Antiferromagnetic spin-1 bosons on the diamond lattice at filling 1

Each site of the infinite diamond lattice holds any number of spin-1 bosons, with Cartesian components a, b, c, total number n and total spin S. A site has 4 neighbours.
H = −Σ_⟨ij⟩ K_ij + Σ u_i, with K_ij = a_i†a_j + b_i†b_j + c_i†c_j + h.c. and u = (5/2)n(n − 1) + ¼(S² − 2n).
Bound e, the lowest energy per site at mean density ⟨n⟩ = 1.

Bounds and percentage ranges are rounded outwards (lower ends down, upper ends up). Gaps and other percentages come from the printed numbers.

Anderson's bound writes H as a sum of overlapping cluster Hamiltonians h, each at least its lowest level. Single bonds need no chemical potential here. Each h conserves N = Σ n, so small N can be diagonalized (levels at or near the minimum are rounded down, to certified floors). For the tail of large N, h is bounded by a sum of one-site floors, since ±K_ij ≤ n_i + n_j, and S² ≥ 0 gives u ≥ −3n + (5/2)n².
A bond has h = −K₁₂ + ¼(u₁ + u₂). For N = 0…4 the lowest levels are 0, −1, −1.5616, −1.449, −0.841. For whole n the floor is 0.625n² − 1.75n ≥ n − 3 on each end, so h ≥ N − 6, which is at least −1 from N = 5 on. So e ≥ 2 × (−1.5616) ≥ −3.124.

Trial states bound e from above. The best Gutzwiller product of one-site states that was found has probabilities P(0), P(1), … ≈ 0.246, 0.533, 0.198, 0.022, 0.001, <0.001, … with a condensate amplitude of 0.94. From its unrounded amplitudes, on-site energy 1.327 and hopping −3.566 give e ≤ −2.239. Products of clusters of 2 sites, holding 1/4 of the bonds, give −2.254.

In the table, a cluster's bonds first have equal weights within a class, each with its share of its ends. Then each u, n and bond gets its own weight. The chemical potential is optimized for every entry. Sectors up to the listed N are certified one by one, on symmetric states, which hold the lowest level by Perron–Frobenius. Gaps from the reweighted bounds to −2.254 are relative to T = 3.57, the size of the hopping energy in the cluster product.
clusters | sites | N ≤ | states in the largest sector | e ≥ (equal) | e ≥ (reweighted) | gap | seconds
bonds | 2 | 11 | 2184 | −3.124 | −3.124 | 24% | 0.2
pairs of adjacent bonds | 3 | 8 | 6582 | −2.768 | −2.757 | 14% | 0.5

Once averaged over the lattice's symmetries, a state has the same ⟨n⟩, ⟨u⟩ and ⟨K⟩ throughout each class, and reweighting exploits that. The optimum of the equally weighted pairs of adjacent bonds has these uncertified averages:
part | averages | its best share of the class's u or K
α: 1 site of degree 2 | ⟨n⟩ = 1.00, ⟨u⟩ = 1.06 | 0.65
β: 2 sites of degree 1 | ⟨n⟩ = 1.00, ⟨u⟩ = 0.91 | 0.35
2 bonds α–β | ⟨K⟩ = 1.88 | 1.00
After reweighting, ⟨u⟩ = 1.00 on sites and ⟨K⟩ = 1.88 on bonds. Leaving the weights of n or of u unoptimized gives −2.761 or −2.768. With all weights free, also making equivalent sites agree on every P(n) up to n = 4 gives −2.756. At the reweighted optimum (−2.757) the 3-site cluster has N = 3, and P(n) ≈ 0.210, 0.589, 0.192, 0.009, <0.001, … on a site of degree 2, against 0.244, 0.536, 0.197, 0.022, 0.001, <0.001, … in the cluster product. Thus −2.756 ≤ e ≤ −2.254, and the Gutzwiller bound is too high by 0.42% to 15% of T.

With the hopping scaled by s, using reweighted pairs of adjacent bonds:
s | e ≥ | Gutzwiller e ≤
1/4 | −0.269 | −0.024
1/2 | −0.970 | −0.581
3/4 | −1.835 | −1.371
5/4 | −3.706 | −3.146
3/2 | −4.670 | −4.077
2 | −6.622 | −5.977
As e is concave in s, the true hopping energy at s = 1 is at least (−6.622 + 2.254)/1 = −4.368 and at most (−2.254 + 0.269)/0.75 < −2.646.